Testing twelve moments of three boson modes

The a are boson annihilation operators. Does any state have these means?
  (a) ⟨a₁a₃⟩ = −0.65, ⟨a₁†a₁⟩ = 0.6, ⟨a₂†a₁⟩ = 0.7, ⟨a₂†a₂⟩ = 0.3, ⟨a₃†a₃⟩ = 0.85, ⟨a₁†a₁a₂⟩ = 0.5, ⟨a₂†a₁a₂⟩ = 0.3, ⟨a₂†a₁a₃⟩ = 0.25, ⟨a₂†a₂a₃⟩ = 0.05, ⟨a₂†²a₂²⟩ = 0, ⟨a₂†²a₁a₂⟩ = −0.2, ⟨a₁†a₂†a₁a₂⟩ = 0.3
  (b) ⟨a₁a₃⟩ = −0.2, ⟨a₁†a₁⟩ = 0.34, ⟨a₂†a₁⟩ = −0.08, ⟨a₂†a₂⟩ = 0.42, ⟨a₃†a₃⟩ = 0.58, ⟨a₁†a₁a₂⟩ = 0.28, ⟨a₂†a₁a₂⟩ = 0, ⟨a₂†a₁a₃⟩ = 0, ⟨a₂†a₂a₃⟩ = 0, ⟨a₂†²a₂²⟩ = 0.12, ⟨a₂†²a₁a₂⟩ = −0.28, ⟨a₁†a₂†a₁a₂⟩ = 0.02
  (c) ⟨a₁a₃⟩ = 0, ⟨a₁†a₁⟩ = 0.48, ⟨a₂†a₁⟩ = 0.48, ⟨a₂†a₂⟩ = 0.6, ⟨a₃†a₃⟩ = 0.18, ⟨a₁†a₁a₂⟩ = −0.16, ⟨a₂†a₁a₂⟩ = −0.12, ⟨a₂†a₁a₃⟩ = 0, ⟨a₂†a₂a₃⟩ = 0.06, ⟨a₂†²a₂²⟩ = 0.32, ⟨a₂†²a₁a₂⟩ = 0.16, ⟨a₁†a₂†a₁a₂⟩ = 0.08
  (d) ⟨a₁a₃⟩ = −0.3, ⟨a₁†a₁⟩ = 0.36, ⟨a₂†a₁⟩ = 0.36, ⟨a₂†a₂⟩ = 0.42, ⟨a₃†a₃⟩ = 0.46, ⟨a₁†a₁a₂⟩ = −0.1, ⟨a₂†a₁a₂⟩ = 0.3, ⟨a₂†a₁a₃⟩ = 0.1, ⟨a₂†a₂a₃⟩ = −0.54, ⟨a₂†²a₂²⟩ = 0, ⟨a₂†²a₁a₂⟩ = −0.2, ⟨a₁†a₂†a₁a₂⟩ = 0

(a) For A = x₁·a₁ + x₂·a₃† + x₃·a₂†a₁ + x₄·a₂†a₂ with real x, every state has ⟨A†A⟩ = xᵀMx ≥ 0. Here Mᵢⱼ is the real part of ⟨Oᵢ†Oⱼ⟩, for the operators O in A. The given means are real, so the adjoint of each operator has the same mean:
  M₁₁ = ⟨a₁†a₁⟩; M₁₂ = ⟨a₁a₃⟩; M₁₃ = ⟨a₁†a₁a₂⟩; M₁₄ = ⟨a₂†a₁a₂⟩
  M₂₂ = 1 + ⟨a₃†a₃⟩; M₂₃ = ⟨a₂†a₁a₃⟩; M₂₄ = ⟨a₂†a₂a₃⟩
  M₃₃ = ⟨a₁†a₁⟩ + ⟨a₁†a₂†a₁a₂⟩; M₃₄ = ⟨a₂†a₁⟩ + ⟨a₂†²a₁a₂⟩
  M₄₄ = ⟨a₂†a₂⟩ + ⟨a₂†²a₂²⟩
With the given numbers, M = [[0.6, −0.65, 0.5, 0.3], [−0.65, 1.85, 0.25, 0.05], [0.5, 0.25, 0.9, 0.5], [0.3, 0.05, 0.5, 0.3]]. No principal 2 × 2 minor is negative. Completing squares,
  20xᵀMx = (1/6)(6x₁ + x₂ + 10x₃ + 6x₄)² + (1/3)(5x₂ + 2x₃)² + (2/3)(3x₁ − 7x₂)² − (25/6)x₂².

The squared forms are independent, so a negative coefficient makes xᵀMx negative for some x, and no state has these means. For example, A = 2a₁ + a₃† − 2a₂†a₁ + a₂†a₂ demands 1 − 4⟨a₂†a₁⟩ + 4⟨a₁a₃⟩ + 8⟨a₁†a₁⟩ + ⟨a₂†a₂⟩ + ⟨a₃†a₃⟩ − 4⟨a₂†a₁a₃⟩ + 4⟨a₂†a₁a₂⟩ − 8⟨a₁†a₁a₂⟩ + 2⟨a₂†a₂a₃⟩ − 4⟨a₂†²a₁a₂⟩ + 4⟨a₁†a₂†a₁a₂⟩ + ⟨a₂†²a₂²⟩ ≥ 0, but 1 − 4·0.7 + 4·(−0.65) + 8·0.6 + 0.3 + 0.85 − 4·0.25 + 4·0.3 − 8·0.5 + 2·0.05 − 4·(−0.2) + 4·0.3 = −0.15.

(b) With the given numbers, M = [[0.34, −0.2, 0.28, 0], [−0.2, 1.58, 0, 0], [0.28, 0, 0.36, −0.36], [0, 0, −0.36, 0.54]]. Completing squares,
  50xᵀMx = 3(−2x₃ + 3x₄)² + (2/3)(7x₁ + 3x₃)² + (1/79)(−10x₁ + 79x₂)² − (4013/237)x₁².

No state has these means: A = a₁ − a₂†a₁ − a₂†a₂ demands 2⟨a₂†a₁⟩ + 2⟨a₁†a₁⟩ + ⟨a₂†a₂⟩ − 2⟨a₂†a₁a₂⟩ − 2⟨a₁†a₁a₂⟩ + 2⟨a₂†²a₁a₂⟩ + ⟨a₁†a₂†a₁a₂⟩ + ⟨a₂†²a₂²⟩ ≥ 0, but 2·(−0.08) + 2·0.34 + 0.42 − 2·0.28 + 2·(−0.28) + 0.02 + 0.12 = −0.04.

(c) With the given numbers, M = [[0.48, 0, −0.16, −0.12], [0, 1.18, 0, 0.06], [−0.16, 0, 0.56, 0.64], [−0.12, 0.06, 0.64, 0.92]]. Completing squares,
  50xᵀMx = (1/59)(59x₂ + 3x₄)² + (4/7)(−2x₁ + 7x₃ + 8x₄)² + (1/266)(76x₁ + 11x₄)² + (19777/2242)x₄².

No square has a negative coefficient, which proves nothing by itself. But the means are those of (2 + 4a₁† + 3a₂† + 2a₃† − 2a₁†a₂† − a₁†² + a₂†a₃† − 2a₂†² + a₃†²)|0⟩, of squared norm 50.

(d) With the given numbers, M = [[0.36, −0.3, −0.1, 0.3], [−0.3, 1.46, 0.1, −0.54], [−0.1, 0.1, 0.36, 0.16], [0.3, −0.54, 0.16, 0.42]]. Completing squares,
  50xᵀMx = (1/18)(18x₁ − 15x₂ − 5x₃ + 15x₄)² + (1/306)(−87x₂ + 73x₃ + 51x₄)² + (1/10336)(608x₂ + 367x₃)² − (25235/1824)x₃².

No state has these means: A = 2a₁ − a₃† + 2a₂†a₁ − 3a₂†a₂ demands 1 − 12⟨a₂†a₁⟩ − 4⟨a₁a₃⟩ + 8⟨a₁†a₁⟩ + 9⟨a₂†a₂⟩ + ⟨a₃†a₃⟩ − 4⟨a₂†a₁a₃⟩ − 12⟨a₂†a₁a₂⟩ + 8⟨a₁†a₁a₂⟩ + 6⟨a₂†a₂a₃⟩ − 12⟨a₂†²a₁a₂⟩ + 4⟨a₁†a₂†a₁a₂⟩ + 9⟨a₂†²a₂²⟩ ≥ 0, but 1 − 12·0.36 − 4·(−0.3) + 8·0.36 + 9·0.42 + 0.46 − 4·0.1 − 12·0.3 + 8·(−0.1) + 6·(−0.54) − 12·(−0.2) = −0.64.